The fourth P° level of four bosons on a centre of charge 10, by projecting the repulsion

Four identical spinless bosons of unit mass and charge −1 move around a fixed charge Z = 10. In the continuum and in atomic units, H = Σᵢ(pᵢ²/2 − 10/rᵢ) + Σᵢ<ⱼ 1/rᵢⱼ. The sector P° has L = 1 and odd parity, with multiplets at E₁ ≤ E₂ ≤ …. Enclose E₄.

Bounds and ranges are rounded outwards (lower ends down, upper ends up), with the blocks' levels rounded down. The shares kept and each step's gap come from the printed numbers.

Without repulsion the orbitals lie at −50/n², and P° begins with 1s³2p at −162.5; 1s³3p at −155.556; 1s³4p at −153.125; 1s³5p at −152; 1s³6p at −151.389. So E₄ ≥ −152. As Z → ∞ the fourth level becomes 1s³5p. The hydrogenic Slater integrals of 1s³5p, in units of Z, are F⁰ = 5/8 for 1s²; F⁰ = 0.03949, G¹ = 0.002787 for 1s5p.

For a projector P on pair functions, Cauchy–Schwarz gives 1/r₁₂ ≥ P(P r₁₂ P)⁻¹P (Bazley). With a single function this replaces ⟨1/r₁₂⟩ by 1/⟨r₁₂⟩. At Z = 10 the six pairs of 1s³5p P° are:
pair | number | ⟨1/r₁₂⟩ | ⟨r₁₂⟩ | share kept
1s² S | 3 | F⁰ = 6.250 | 0.2188 | 73%
1s5p P° | 3 | F⁰ + G¹/3 = 0.4042 | 3.653 | 68%
Summed over pairs, that keeps 14.5 of a repulsion of 20.0.

Let P cover all pairs from 1s, 2p–5p, so that a boson outside this set feels no repulsion. Lower all omitted orbitals of each l to the first of them, written for instance ≥6p (Fox). This comparison Hamiltonian splits into blocks. The inner block, with all four in the set, has 44 states, starting at −142.696, −139.065, −137.795 and −137.010. The others have infinitely degenerate levels. Here are the lowest few, one for each symmetry of the core, which is named by its largest component:
1s³ S + ≥6p: −136.195 − 50/36 ≥ −137.584
1s²2p P° + ≥2s: −103.803 − 50/4 ≥ −116.303
The first undercuts −137.010, so E₄ ≥ −137.584.

Next we add hydrogenic shells or compact orbitals r^(l+j) exp(−20r), j = 0, 1, …, whose one-boson levels are also replaced by lower bounds. Compact (1,1) means one s and one p in all. At each step E₄ lies above the lesser of the two block columns, and below full CI in the same orbitals, all verified in interval arithmetic. Gaps are relative to 18.981, the best CI energy's rise above −152, and times leave out the integrals and the other moves.
step | added | states | inner block's fourth level | lowest other block | CI | gap | seconds | other moves tried, and their gaps
1 | 1s, 2p–5p | 44 | −137.010 | S + ≥6p at −137.584 | −130.197 | 39% | 0.07 | –
2 | compact (1,1) | 170 | −134.362 | S + ≥6p at −134.918 | −130.597 | 23% | 0.04 | 6p–7p: 26%
3 | 6p–7p | 420 | −134.543 | S + ≥8p at −134.309 | −132.512 | 11% | 0.1 | compact (2,2,1): 16%
4 | compact (2,2,1) | 1632 | −133.718 | S + ≥8p at −133.490 | −132.854 | 4.6% | 0.3 | 8p: 11%
5 | compact (3,3,2,1) | 4902 | −133.458 | S + ≥8p at −133.239 | −132.972 | 2.6% | 0.6 | 8p: 4.5%; 3d: 4.5%
6 | compact (5,4,3,2) | 13184 | −133.350 | S + ≥8p at −133.137 | −133.011 | 1.8% | 1.4 | 8p: 2.5%; 3d: 2.6%
7 | compact (7,6,5,4,3) | 73776 | −133.247 | S + ≥8p at −133.043 | −133.019 | 1.2% | 22 | 8p: 1.8%; 3d: 1.8%
Step 3 moves the limiting block's ≥6p to ≥8p, worth 50(1/36 − 1/64) = 0.608, and the bound, now set by the inner block, gains 0.375. Thus −133.247 ≤ E₄ ≤ −133.019, from step 7.

These diagnostics are uncertified, and use unrounded values. The last CI state's repulsion of 18.0 comes mainly from the pair symmetries below. The fourth column is the share that the projection misses in each step's own CI state. The last is how far the fourth inner level, whichever state that then is, falls if this symmetry's repulsion is dropped.
symmetry | pairs | repulsion | missed at steps 1–7 | fall
S | 3.00 | 17.1 | 26%, 6.5%, 6.5%, 3.1%, 2.2%, 1.7%, 1.2% | 17.7
P° | 3.00 | 0.822 | 39%, 25%, 3.1%, 1.7%, 0.96%, 0.75%, 0.51% | 1.02
In all 0.21 is missed, 98% of it in S pairs, against a last gap of 0.228. Traces aside, the CI state (in brackets, the inner block's) has 2.999 (2.999) s and 1.001 (1.001) p bosons, and in unscreened orbitals it includes 76% (67%) 1s³6p, 11% (17%) 1s³5p, 7.8% (9.2%) 1s³4p and 2.9% (3.1%) 1s³3p.

The P° continuum starts at the lowest S level of three bosons, which a separate calculation puts in [−132.06, −132.05]. So E₄ is bound by 0.95 to 1.20. Step 7's other eigenvalues put E₁ in [−138.306, −138.052], E₂ in [−134.975, −134.731] and E₃ in [−133.796, −133.561]. With the inner block's next level in place of its fourth, the best step gives only E₅ ≥ −133.043, which proves no gap above E₄.

Beyond first order, Δ = E₄ + (38/25)Z² − 1.99626Z lies in [−1.210, −0.981]. Projection and CI at other charges give:
Z = 6 (1s, 2p–9p + 25 compact): E₄ in [−43.839, −43.727], Δ in [−1.097, −0.984]
Z = 18 (1s, 2p–6p + 25 compact): E₄ in [−458.055, −457.454], Δ in [−1.508, −0.906]